A one-dimensional cluster A₃B₂ with contact forces

The real line holds three bosons A of mass 1 and two bosons B of mass 4. H = Σpᵢ²/2mᵢ + Σgᵢⱼδ(xᵢ − xⱼ) over ten pairs (ħ = 1), where g(AA) = −4, g(AB) = −1 and g(BB) = −1. Is A₃B₂ stable, and where is the bottom E of its spectrum?

Decimal bounds, including those on the margin of stability, are rounded outwards (lower ones down, upper ones up). Percentages come from the printed bounds.

A pair of reduced mass μ has the cusp exp(−κ|x|), with κ = −μg: κ(AA) = 4 × 1/2 = 2, κ(AB) = 1 × 4/5 = 4/5 and κ(BB) = 1 × 2 = 2. So A₂ is bound at −½ × 2 × 4 = −4, AB is bound at −½ × 4/5 × 1 = −2/5 and B₂ is bound at −½ × 2 × 1 = −1.

Hall–Post: the internal kinetic energy is the sum of the pairs' relative ones with weights (mᵢ + mⱼ)/11, and each weight divides that pair's energy. That gives E ≥ −3 × 4/(2/11) − 6 × (2/5)/(5/11) − 1/(8/11) = −14531/200 = −72.6550.

Barta: E is at least the least Hψ/ψ of any positive ψ. The product ψ of the ten cusps cancels every δ, and decays in each gap at the rate a = Σκ of the pairs spanning it. With vᵢ = −∂ᵢ ln ψ/mᵢ, the six orderings up to reflection have
ordering | a | v | Hψ/ψ = −Σ½mv² | probability
AAABB | 28/5, 36/5, 24/5, 22/5 | −28/5, −8/5, 12/5, 1/10, 11/10 | −392/25 − 32/25 − 72/25 − 1/50 − 121/50 = −557/25 | 0.3318
AABAB | 28/5, 36/5, 42/5, 22/5 | −28/5, −8/5, −3/10, 4, 11/10 | −392/25 − 32/25 − 9/50 − 8 − 121/50 = −689/25 | 0.1896
AABBA | 28/5, 36/5, 42/5, 28/5 | −28/5, −8/5, −3/10, 7/10, 28/5 | −392/25 − 32/25 − 9/50 − 49/50 − 392/25 = −169/5 | 0.1489
ABAAB | 28/5, 42/5, 42/5, 22/5 | −28/5, −7/10, 0, 4, 11/10 | −392/25 − 49/50 − 8 − 121/50 = −677/25 | 0.1625
ABABA | 28/5, 42/5, 42/5, 28/5 | −28/5, −7/10, 0, 7/10, 28/5 | −392/25 − 49/50 − 49/50 − 392/25 = −833/25 | 0.0638
BAAAB | 22/5, 42/5, 42/5, 22/5 | −11/10, −4, 0, 4, 11/10 | −121/50 − 8 − 8 − 121/50 = −521/25 | 0.1034
The least value, in AABBA, proves E ≥ −169/5 = −33.8000. The probabilities go as 1/Πa, halved for ABABA and BAAAB with no separate mirror image, and averaging with their unrounded values gives E ≤ −99827/3791 ≤ −26.3326.

The v need not be a gradient. Squaring ∂ᵢ + mᵢvᵢ proves E ≥ −max Σ½mv² whenever the separation speeds of two neighbours, before and after their exchange, add up to at least −2g: 8 for AA, 2 for AB and 2 for BB. The optimum rounds to this, with v reversed and negated in mirror images.
ordering | v | Σ½mv²
AAABB | −6.21, −2.21, 1.79, 0.33, 1.33 | 27.08175
AABAB | −5.74, −1.74, −0.3, 3.16, 1.39 | 27.0246
AABBA | −5.38, −1.38, −0.22, 0.78, 4.55 | 27.08925
ABAAB | −5.31, −0.97, −0.41, 3.59, 1.51 | 27.06815
ABABA | −4.92, −0.84, 0, 0.84, 4.92 | 27.0288
BAAAB | −1.66, −4, 0, 4, 1.66 | 27.0224
In AAABB, for instance, AA has 2 × 4 = 8, AB has −1.46 + 3.46 = 2 with AABAB and BB has 2 × 1 = 2. Hence E ≥ −27.08925.

For an upper bound, let the rate in a gap depend freely on the two groups that it separates: a = 5.5 for A–A₂B₂, 5.4 for B–A₃B, 7.5 for A₂–AB₂, 8.9 for AB–A₂B and 5.9 for B₂–A₃.
ordering | probability, rounded to sum to 1 | v | Σ½mv² | contacts Σga
AAABB | 0.2915 | −5.5, −2, 1.6, 0.125, 1.35 | 22.08 | −22 − 30 − 5.9 − 5.4 = −63.3
AABAB | 0.1932 | −5.5, −2, −0.35, 3.5, 1.35 | 27.14 | −22 − 7.5 − 8.9 − 5.4 = −43.8
AABBA | 0.1897 | −5.5, −2, −0.35, 0.85, 5.5 | 33.94 | −22 − 7.5 − 8.9 − 5.5 = −43.9
ABAAB | 0.1628 | −5.5, −0.85, 0, 3.5, 1.35 | 26.34 | −5.5 − 8.9 − 35.6 − 5.4 = −55.4
ABABA | 0.0799 | −5.5, −0.85, 0, 0.85, 5.5 | 33.14 | −5.5 − 8.9 − 8.9 − 5.5 = −28.8
BAAAB | 0.0829 | −1.35, −3.5, 0, 3.5, 1.35 | 19.54 | −5.4 − 35.6 − 35.6 − 5.4 = −82
The unrounded entries give E ≤ −26.6845, and sums of 3, 8 and 24 such functions, with identical particles told apart and then symmetrized, give −26.7702, −26.8407 and −26.8745 (5.4 s).

Against E ≤ −26.8745, relative gaps are 170% for Hall–Post, 26% for Barta and 0.70% for the unrounded v, whose bound is −27.0615 (10 ms). Uncertified, the optimum's multipliers (and the trial state) give probability 0.254 (0.269) to AAABB, 0.236 (0.213) to AABBA and 0.193 (0.191) to AABAB, the trial state's three likeliest orderings, while ⟨δ⟩ is 2.98 (2.97) for AA, 2.53 (2.49) for AB and 3.16 (3.22) for BB.

The same bound on the fragments gives thresholds of at least −20.0182 for B + A₃B, −17 for B₂ + A₃, at least −9.7046 for A + A₂B₂, at least −6.3385 for A₂ + AB₂ and at least −6.1232 for AB + A₂B. So A₃B₂ is stable, by at least 6.8563, or about 26% of |E|.